Four strictly correlated electrons in a harmonic wire

On a continuous line, ρ is the density of oscillator levels of unit length, occupied by 2 in n = 0, 1 in n = 1 and 1 in n = 2. Pairs at distance d repel with w = exp(−d/2). V is the least mean repulsion of any plan, a joint distribution of the four positions with density ρ.

Bounds on the repulsion are rounded outwards (lower ones down, upper ones up), but the terms of a sum to the nearest. Gaps come from the printed numbers.

Let N(x) be the mean number to the left of x. For falling, convex w, Seidl's plan is optimal (Colombo, De Pascale and Di Marino): draw t uniformly from (0, 1), and put the electrons where N(x) = t, t + 1, t + 2 and t + 3. It keeps the count in every interval as steady as whole numbers allow. Here the electrons' territories meet at x = −0.83, 0.00 and 0.83.

To bound its energy, cut t into K equal slices. Since w is convex, a pair's mean repulsion in a slice is at least w at its mean distance (Jensen), and at most the chord of w there, drawn across all distances that the positions' ranges allow (w at the least, if they are unbounded). For K = 5, with the chords from unrounded positions:
t | ranges of the positions | mean positions | repulsion ≥ | ≤
0 to 0.2 | −∞ to −1.82, −0.83 to −0.63, 0.00 to 0.14, 0.83 to 1.04 | −2.141, −0.726, 0.071, 0.930 | 0.4929 + 0.3309 + 0.2153 + 0.6713 + 0.4369 + 0.6508 ≥ 2.798 | 3.044
0.2 to 0.4 | −1.82 to −1.50, −0.63 to −0.45, 0.14 to 0.29, 1.04 to 1.26 | −1.651, −0.539, 0.216, 1.146 | 0.57350 + 0.39318 + 0.24697 + 0.68557 + 0.43063 + 0.62814 ≥ 2.957 | 2.975
0.4 to 0.6 | −1.50 to −1.26, −0.45 to −0.29, 0.29 to 0.45, 1.26 to 1.50 | −1.377, −0.370, 0.370, 1.377 | 0.6044 + 0.4175 + 0.2523 + 0.6907 + 0.4175 + 0.6044 ≥ 2.986 | 3.001
0.6 to 0.8 | −1.26 to −1.04, −0.29 to −0.14, 0.45 to 0.63, 1.50 to 1.82 | −1.146, −0.216, 0.539, 1.651 | 0.62814 + 0.43063 + 0.24697 + 0.68557 + 0.39318 + 0.57350 ≥ 2.957 | 2.975
0.8 to 1 | −1.04 to −0.83, −0.14 to 0.00, 0.63 to 0.83, 1.82 to ∞ | −0.930, −0.071, 0.726, 2.141 | 0.6508 + 0.4369 + 0.2153 + 0.6713 + 0.3309 + 0.4929 ≥ 2.798 | 3.044

Averaging over the slices, with the last upper bound standing for V in gap/V:
K | V ≥ | V ≤ | gap/V | time
1 | 2.88 | 4.50 | 56% | 0.01 s
2 | 2.89 | 3.39 | 17% | 0.02 s
5 | 2.8992 | 3.0078 | 3.7% | 0.04 s
20 | 2.9018 | 2.9160 | 0.49% | 0.1 s
100 | 2.90229 | 2.90403 | 0.060% | 0.8 s
500 | 2.902354 | 2.902604 | 0.0086% | 4 s

The dual certificate is the Kantorovich potential u, whose slope at x is the leftward force from the other electrons when one is at x. With u(−∞) = 0, uncertified and from unrounded positions:
x | ρ | N(x) | the others | u′ | u
−2.5 | 0.088 | 0.022 | −0.8, 0.0, 0.8 | 0.45 | 0.91
−2 | 0.36 | 0.123 | −0.7, 0.1, 1.0 | 0.55 | 1.16
−1.5 | 0.75 | 0.402 | −0.4, 0.3, 1.3 | 0.63 | 1.45
−1 | 0.93 | 0.833 | −0.1, 0.7, 1.9 | 0.66 | 1.78
−0.5 | 1.2 | 1.343 | −1.6, 0.2, 1.2 | 0.27 | 1.99
0.5 | 1.2 | 2.657 | −1.2, −0.2, 1.6 | −0.27 | 1.99
1 | 0.93 | 3.167 | −1.9, −0.7, 0.1 | −0.66 | 1.78
1.5 | 0.75 | 3.598 | −1.3, −0.3, 0.4 | −0.63 | 1.45
2 | 0.36 | 3.877 | −1.0, −0.1, 0.7 | −0.55 | 1.16
2.5 | 0.088 | 3.978 | −0.8, 0.0, 0.8 | −0.45 | 0.91